Bose–Hubbard model on the lattice of corner-sharing octahedra at fixed chemical potential: moment bootstrap

Each site of the infinite lattice of corner-sharing octahedra (the anion sites of a cubic perovskite) holds any number of bosons, n = b†b. A site has 8 neighbours.
H = −Σ_⟨ij⟩ (b_i†b_j + h.c.) + 20 Σ n_i(n_i − 1) − 15 Σ n_i.
Bound e, the lowest energy per site over all particle numbers.

Bounds and proved ranges are rounded outwards (lower ends down, upper ends up). Gaps come from the rounded bounds.

For a first lower bound, dropping (b_i − b_j)†(b_i − b_j) ≥ 0 from every bond leaves 20n(n − 1) − 23n on each site. For n = 0, 1, 2, … this convex function starts 0, −23, −6, 51, so e ≥ −23.

Trial states give the upper bounds −15.138 from a mean-field product with ⟨n⟩ = 0.99 and |⟨b⟩| = 0.47; −15.225 from a product of clusters of 4 sites. A pair gas starts from n = 1 everywhere, with energy −15. Exciting a bond to the normalized first-order correction to its two sites costs Δ = 40, with matrix element τ = 2. Let ψ be the square root of a distribution that excites disjoint bonds with weight y² each, y = 0.048. As ψ ≥ 0 and no off-diagonal element of H is positive, other hops can be dropped, and a bond that is excited with probability w adds at most w(Δ − 2τ/y). The monomer–dimer recursion gives w ≥ 0.002227. With 4 bonds per site that adds at most −0.386, so e ≤ −15.386.

The bootstrap works with the moments of a large periodic lattice's ground state, which stays a ground state when averaged over the space group, complex conjugation and the global phase. Let 1 be a neighbour of site 0, and average over the choices. Then
e = −15⟨n⟩ + 20⟨b†²b²⟩ − 8⟨b₀†b₁⟩.
Minimizing this under constraints that the ground state obeys gives a lower bound. For any operators O, the matrix ⟨O†O′⟩ is positive (positivity), and ⟨[H, O]⟩ = 0 (stationarity). As no O can lower the energy, the matrix G(O, O′) = ½⟨O†[H, O′] + O′†[H, O]⟩ is positive too (stability). For example,
G(b, b) = 15⟨n⟩ − 40⟨b†²b²⟩ + 8⟨b₀†b₁⟩
G(b†, b†) = −15 + 65⟨n⟩ + 40⟨b†²b²⟩ − 8⟨b₀†b₁⟩
G(n, n) = 8⟨b₀†b₁⟩
G(b², b²) = −10⟨b†²b²⟩ − 80⟨b†³b³⟩ + 16⟨b₀†²b₀b₁⟩
G(b†b², b†b²) = −25⟨b†²b²⟩ − 105⟨b†³b³⟩ − 40⟨b†⁴b⁴⟩ + 16⟨b₀†²b₀b₁⟩ + 8⟨b₀†³b₀²b₁⟩
G(b†², b†²) = 20 + 520⟨n⟩ + 490⟨b†²b²⟩ + 80⟨b†³b³⟩ − 32⟨b₀†b₁⟩ − 16⟨b₀†²b₀b₁⟩
G(b, b†b²) = −25⟨b†²b²⟩ − 40⟨b†³b³⟩ + 8⟨b₀†²b₀b₁⟩

The first rung is positivity for the operators 1, b₀², b₀³, and b, b† and n on site 0 and its 8 neighbours. Later rungs add stationarity and stability, which grow with the moments in use, and these groups of operators with their adjoints (not counting any that the first rung has):
hops (16 operators): b_i†b_j, n_j on bonds at site 0
cubics (82 operators): b_i, n_i b_i, n_i b_j, b_i†b_j² on the hops' bonds
pairs (33 operators): b_i², b_i b_j there
quartics (49 operators): b_i†²b_i², b_i†²b_i b_j, n_i n_j there
integers: ⟨O†(n₀ − m)(n₀ − m − 1)O′⟩ is positive, for m = 0…3 and O of degree 2 or less
Each dual certificate is checked in interval arithmetic. Its residual is controlled by a priori bounds ⟨b†ᵏbᵏ⟩ ≤ 1.6, 0.91, 0.30, 0.16, … for k = 1, 2, …, which follow from G(bᵏ, bᵏ) ≥ 0.

Each row keeps the earlier constraints. Where there was a choice, the first column shows the gap that each candidate would leave, and the best was taken. Gaps to −15.386 are relative to the size of the best trial state's retained hopping energy, which is 0.742.
gap if added | added | moments | largest matrix | e ≥ | gap | seconds (other candidates excluded)
– | first rung | 13 | 10 | −23.113 | 1041% | 0.02
– | stationarity and stability | 23 | 10 | −23.113 | 1041% | 0.02
hops 182%, cubics 162%, pairs 1040%, quartics 749%, integers 1026% | cubics | 110 | 50 | −16.590 | 162% | 0.09
hops 105%, pairs 153%, quartics 107%, integers 99% | integers | 194 | 50 | −16.121 | 99% | 0.3
hops 86%, pairs 99%*, quartics 94% | hops | 263 | 50 | −16.022 | 86% | 0.9
pairs 86%*, quartics 75% | quartics | 990 | 75 | −15.945 | 75% | 8
– | pairs | 990 | 75 | −15.939 | 75% | 5
The last rung has 51 stationarity equations. Its gap is 161% without stability, 91% without hops, 86%* without quartics, 82% without cubics, 76% without integers and still 75% without pairs or without stationarity. An asterisk means that the solver stalled short of the optimum, and the entry is the best that was certified with those constraints or some of them.

Some optimal moments of the first and last rungs follow. They are uncertified, and quantities at an optimum use their unrounded values. Extremizing a moment on the last rung, with the energy held below the best trial state's, proves a range for it. A dash marks a first-rung moment that isn't in e, or a range that wasn't calculated.
moment | first rung | last rung | proved range
⟨n⟩ | 1.08 | 0.99 | 0.92 to 1.05
⟨b†²b²⟩ | 0.08 | 0.08 | 0.01 to 0.15
⟨b₀†b₁⟩ | 1.08 | 0.35 | 0.08 to 0.43
⟨n₀n₁⟩ | – | 0.966 | –
⟨b†³b³⟩ | – | 0.002 | –
At the last optimum, G(b, b†b²)² ≤ G(b, b) G(b†b², b†b²) reads 0.690² ≤ 14.2 × 0.740. The bounds leave open whether the density is exactly 1. In all, −15.939 ≤ e ≤ −15.386. Fitted to the last rung's moments, the operator A ≈ b₀ + 2.47n₀b₀ + 0.16 Σ_j b_j + 0.064n₀ Σ_j b_j − 1.15 Σ_j n_j b_j has ⟨A†A⟩ = 0.0025 before rounding, against 0.99 for its first term alone, so its square is a nearly tight constraint.

With stationarity, stability, cubics, integers and hops added, at other chemical potentials:
coefficient of Σ n | e ≥ | trial state's e | ⟨n⟩
5 | −0.56 | −0.38 | 0.13 to 0.39
−5 | −6.58 | −5.98 | 0.66 to 0.99
−25 | −26.62 | −25.64 | 0.98 to 1.30
−35 | −39.69 | −38.32 | 1.19 to 1.70